One hole at infinite repulsion on a graph of eight sites and ten bonds

Seven electrons, at most one to a site, move with the hopping T for each spin, whose one-particle matrix is also called T. For this Hamiltonian H, enclose the lowest eigenvalue E₀, and compare it with the fully polarized states, for
  (a) T = (c₁†c₂ + 3c₁†c₃ + 3c₂†c₄ + c₃†c₄ + c₃†c₅ + c₄†c₆ + c₄†c₇ + c₅†c₇ + 3c₆†c₈ + 3c₇†c₈ + h.c.)
  (b) T = (c₁†c₂ + c₁†c₃ + c₂†c₄ + c₃†c₄ + c₃†c₅ + c₄†c₆ + c₄†c₇ + c₅†c₇ + c₆†c₈ + c₇†c₈ + h.c.)
  (c) T = (3c₁†c₂ + 2c₁†c₃ + 3c₂†c₄ + 3c₃†c₄ + c₃†c₅ + 3c₄†c₆ + 3c₄†c₇ + c₅†c₇ + 3c₆†c₈ + 2c₇†c₈ + h.c.)
  (d) T = (c₁†c₂ + 2c₁†c₃ + 2c₂†c₄ + 2c₃†c₄ + 3c₃†c₅ + 2c₄†c₆ + 2c₄†c₇ + 3c₅†c₇ + c₆†c₈ + 2c₇†c₈ + h.c.)

Bounds are rounded outwards (lower ones down, upper ones up). Percentages come from the rounded numbers as printed.

(a) Split a state by the hole's site. Each hop maps one part unitarily onto another, so by Cauchy–Schwarz the energy is at least that of one particle whose amplitudes are the parts' norms, with every hopping negative (Nagaoka). For a positive vector, the least ratio of image to vector bounds that matrix from below. The negative hoppings map (11, 14, 12, 19, 7, 19, 20, 24) to (−50, −68, −59, −93, −32, −91, −98, −117), so E₀ ≥ −59/12 ≥ −4.9167.

Among polarized electrons the hole moves with −T. Here −T already has only negative hoppings, so a polarized state is a ground state. The amplitudes (2, 3, 2, 4, 1, 4, 4, 5) go to (−9, −14, −11, −19, −6, −19, −20, −24), and ⟨H⟩ = −440/91 ≤ −4.8351.

Hence −4.9167 ≤ E₀ ≤ −4.8351, a gap of 1.7% of the trial energy's depth below the spectrum's mean (at 0). Numerically (uncertified) E₀ ≈ −4.8472, so the lower bound has 85% of the slack.

(b) The negative hoppings map (9, 10, 14, 18, 11, 10, 14, 9) to (−24, −27, −38, −48, −28, −27, −38, −24), so E₀ ≥ −19/7 ≥ −2.7143.

Here −T already has only negative hoppings, so a polarized state is a ground state. The amplitudes (4, 5, 7, 9, 5, 5, 7, 5) go to (−12, −13, −18, −24, −14, −14, −19, −12), and ⟨H⟩ = −788/295 ≤ −2.6711.

Hence −2.7143 ≤ E₀ ≤ −2.6711, a gap of 1.6% of the trial energy's depth below the spectrum's mean (at 0). Numerically E₀ ≈ −2.6762, so the lower bound has 88% of the slack.

(c) The negative hoppings map (9, 13, 12, 21, 4, 13, 12, 9) to (−63, −90, −85, −150, −24, −90, −85, −63), so E₀ ≥ −50/7 ≥ −7.1429.

Here −T already has only negative hoppings, so a polarized state is a ground state. The amplitudes (2, 3, 3, 5, 1, 3, 3, 2) go to (−15, −21, −20, −36, −6, −21, −20, −15), and ⟨H⟩ = −492/70 = −246/35 ≤ −7.0285.

Hence −7.1429 ≤ E₀ ≤ −7.0285, a gap of 1.6% of the trial energy's depth below the spectrum's mean (at 0). Numerically E₀ ≈ −7.0390, so the lower bound has 91% of the slack.

(d) The negative hoppings map (9, 9, 22, 21, 23, 9, 22, 9) to (−53, −51, −129, −124, −132, −51, −129, −53), so E₀ ≥ −124/21 ≥ −5.9048.

Here −T already has only negative hoppings, so a polarized state is a ground state. The amplitudes (2, 2, 5, 5, 5, 2, 5, 2) go to (−12, −12, −29, −28, −30, −12, −29, −12), and ⟨H⟩ = −676/116 = −169/29 ≤ −5.8275.

Hence −5.9048 ≤ E₀ ≤ −5.8275, a gap of 1.3% of the trial energy's depth below the spectrum's mean (at 0). Numerically E₀ ≈ −5.8310, so the lower bound has 95% of the slack.